The order of the levels of the tanh-regularized Coulomb potential

In the continuum in three dimensions, H = −½∇² + V(r) in atomic units, with V(r) = −tanh(0.1r)/r. A level's label starts with its number of radial nodes plus ℓ + 1. In what order do the lowest levels come, and how short a proof does each step have?

Bounds are rounded outwards (lower ones down, upper ones up), and each staircase's heights away from the curve that it bounds, sometimes with an extra margin. Gaps between levels come from the printed numbers.

At a fixed energy ε, w = √r times the radial function obeys w″ = Qw in the variable ln r, with Q = (ℓ + ½)² + 2r²(V − ε). By Sturm's theorem its zeros count the sector's levels below ε, and raising Q can only remove zeros. So a staircase above Q can prove that one level is below ε, and a staircase below Q that the next is above. The table lists consecutive levels from a validated integration, with the running number of states, not counting spin. It then gives the gap to the next level, between the middles of their intervals and relative to the lower one's binding energy, a separating ε, and the fewest steps found for the two staircases, with at most 60 each and round radii.

level | E between | states | gap | ε | steps
1s | −0.06794 and −0.06793 | 1 | 25% | −0.059 | 7 + 3
2p | −0.05091 and −0.05090 | 4 | 20% | −0.046 | 9 + 10
2s | −0.04059 and −0.04058 | 5 | 8.3% | −0.0382 | 26 + 20
3d | −0.03723 and −0.03722 | 10 | 17% | −0.035 | 12 + 9
3p | −0.03104 and −0.03103 | 13 | 14% | −0.028 | 14 + 9
4f | −0.02670 and −0.02669 | 20 | 4.3% | – | none found
3s | −0.02556 and −0.02555 | 21 | 8.2% | −0.0241 | 39 + 43
4d | −0.02346 and −0.02345 | 26 | 14% | −0.022 | 20 + 19
4p | −0.02026 and −0.02025 | 29 | – | – | –

Three of these pairs of staircases are written out below. On a step of height ±k², let a be k times its length in ln r. Then y = w′/w becomes k(y + k tanh a)/(k + y tanh a) for +k², and k(y − k tan a)/(k + y tan a) for −k². A finite first step starts w at y = k, and the last step adds a zero if it's entered with y < −k. A wall is an infinitely high step, which starts w at zero or ends the count. Each row gives the radius where a step ends, its height (proved in interval arithmetic), a, the new y and the zeros so far. The proof itself uses unrounded a and y.

For 2p < −0.046, Q = 2.25 + 0.092r² − 2r tanh(0.1r), and a staircase above Q must give at least one zero:
r | height | a | y | zeros
4.5 | 2.26 | – | 1.503 | 0
6.4 | 0.32 | 0.1992 | 1.060 | 0
8 | −1.21 | 0.2455 | 0.6322 | 0
9.8 | −2.48 | 0.3196 | 0.09800 | 0
16 | −3.67 | 0.9391 | −2.355 | 0
18.5 | −1.47 | 0.1760 | −3.929 | 0
22 | 3.85 | 0.3400 | −9.543 | 0
32 | 32.68 | 2.142 | 6.382 | 1
∞ | wall | – | – | 1

For 2s > −0.046, Q = 0.25 + 0.092r² − 2r tanh(0.1r), and a staircase below Q must give at most one zero:
r | height | a | y | zeros
1.1 | 0.12 | – | 0.3464 | 0
2.1 | −0.22 | 0.3033 | 0.1621 | 0
3.1 | −0.73 | 0.3328 | −0.1249 | 0
4 | −1.32 | 0.2928 | −0.4873 | 0
5.1 | −2.16 | 0.3571 | −1.182 | 0
6.7 | −3.46 | 0.5076 | −3.427 | 0
18 | −6.61 | 2.541 | −0.8704 | 1
22 | −4.03 | 0.4028 | −2.117 | 1
27 | 1.84 | 0.2778 | −3.031 | 1
∞ | 13.8 | – | k ≈ 3.715 | 1

For 3d < −0.035, Q = 6.25 + 0.07r² − 2r tanh(0.1r), and a staircase above Q must give at least one zero:
r | height | a | y | zeros
5.9 | 6.26 | – | 2.502 | 0
7.9 | 2.44 | 0.4560 | 1.882 | 0
9.5 | 0.22 | 0.08650 | 1.428 | 0
11 | −1.48 | 0.1784 | 0.9977 | 0
12.5 | −2.89 | 0.2173 | 0.5509 | 0
14 | −4.01 | 0.2269 | 0.08320 | 0
19 | −4.81 | 0.6698 | −1.605 | 0
22 | −2.8 | 0.2453 | −2.664 | 0
25 | 0.67 | 0.1046 | −3.903 | 0
29.5 | 8.5 | 0.4826 | −6.492 | 0
39 | 34.79 | 1.647 | 46.54 | 1
∞ | wall | – | – | 1

For 3p > −0.035, Q = 2.25 + 0.07r² − 2r tanh(0.1r), and a staircase below Q must give at most one zero:
r | height | a | y | zeros
3.4 | 0.83 | – | 0.9110 | 0
4.9 | −0.53 | 0.2661 | 0.5314 | 0
6.3 | −2.01 | 0.3563 | 0.003293 | 0
7.8 | −3.68 | 0.4097 | −0.8292 | 0
9.7 | −5.69 | 0.5200 | −2.740 | 0
23 | −9.35 | 2.640 | −0.7131 | 1
27.5 | −5.81 | 0.4307 | −2.107 | 1
33 | 0.63 | 0.1447 | −3.222 | 1
∞ | 12.65 | – | k ≈ 3.557 | 1

For 3p < −0.028, Q = 2.25 + 0.056r² − 2r tanh(0.1r), and a staircase above Q must give at least two zeros:
r | height | a | y | zeros
3.7 | 2.3 | – | 1.517 | 0
5.2 | 0.4 | 0.2152 | 1.094 | 0
6.5 | −1.2 | 0.2444 | 0.6573 | 0
7.5 | −2.8 | 0.2395 | 0.2270 | 0
8.7 | −4.1 | 0.3005 | −0.3870 | 0
10.5 | −5.7 | 0.4490 | −1.668 | 0
16 | −7.9 | 1.184 | 18.78 | 1
24 | −12.7 | 1.445 | −0.2202 | 1
27 | −10.4 | 0.3798 | −1.550 | 1
30 | −7 | 0.2788 | −2.772 | 1
34 | −0.8 | 0.1119 | −4.408 | 1
39 | 9.5 | 0.4229 | −7.409 | 1
50 | 42.3 | 1.616 | 26.60 | 2
∞ | wall | – | – | 2

For 4f > −0.028, Q = 12.25 + 0.056r² − 2r tanh(0.1r), and a staircase below Q must give no zeros:
r | height | a | y | zeros
9 | 3.89 | – | 1.972 | 0
11.5 | 0.84 | 0.2247 | 1.474 | 0
13.5 | −1.15 | 0.1719 | 1.040 | 0
15.5 | −2.63 | 0.2240 | 0.5846 | 0
24.5 | −3.92 | 0.9065 | −1.411 | 0
28 | −2.42 | 0.2077 | −2.151 | 0
32 | 0.56 | 0.09993 | −2.909 | 0
38 | 5.8 | 0.4139 | −3.730 | 0
∞ | 17.18 | – | k ≈ 4.145 | 0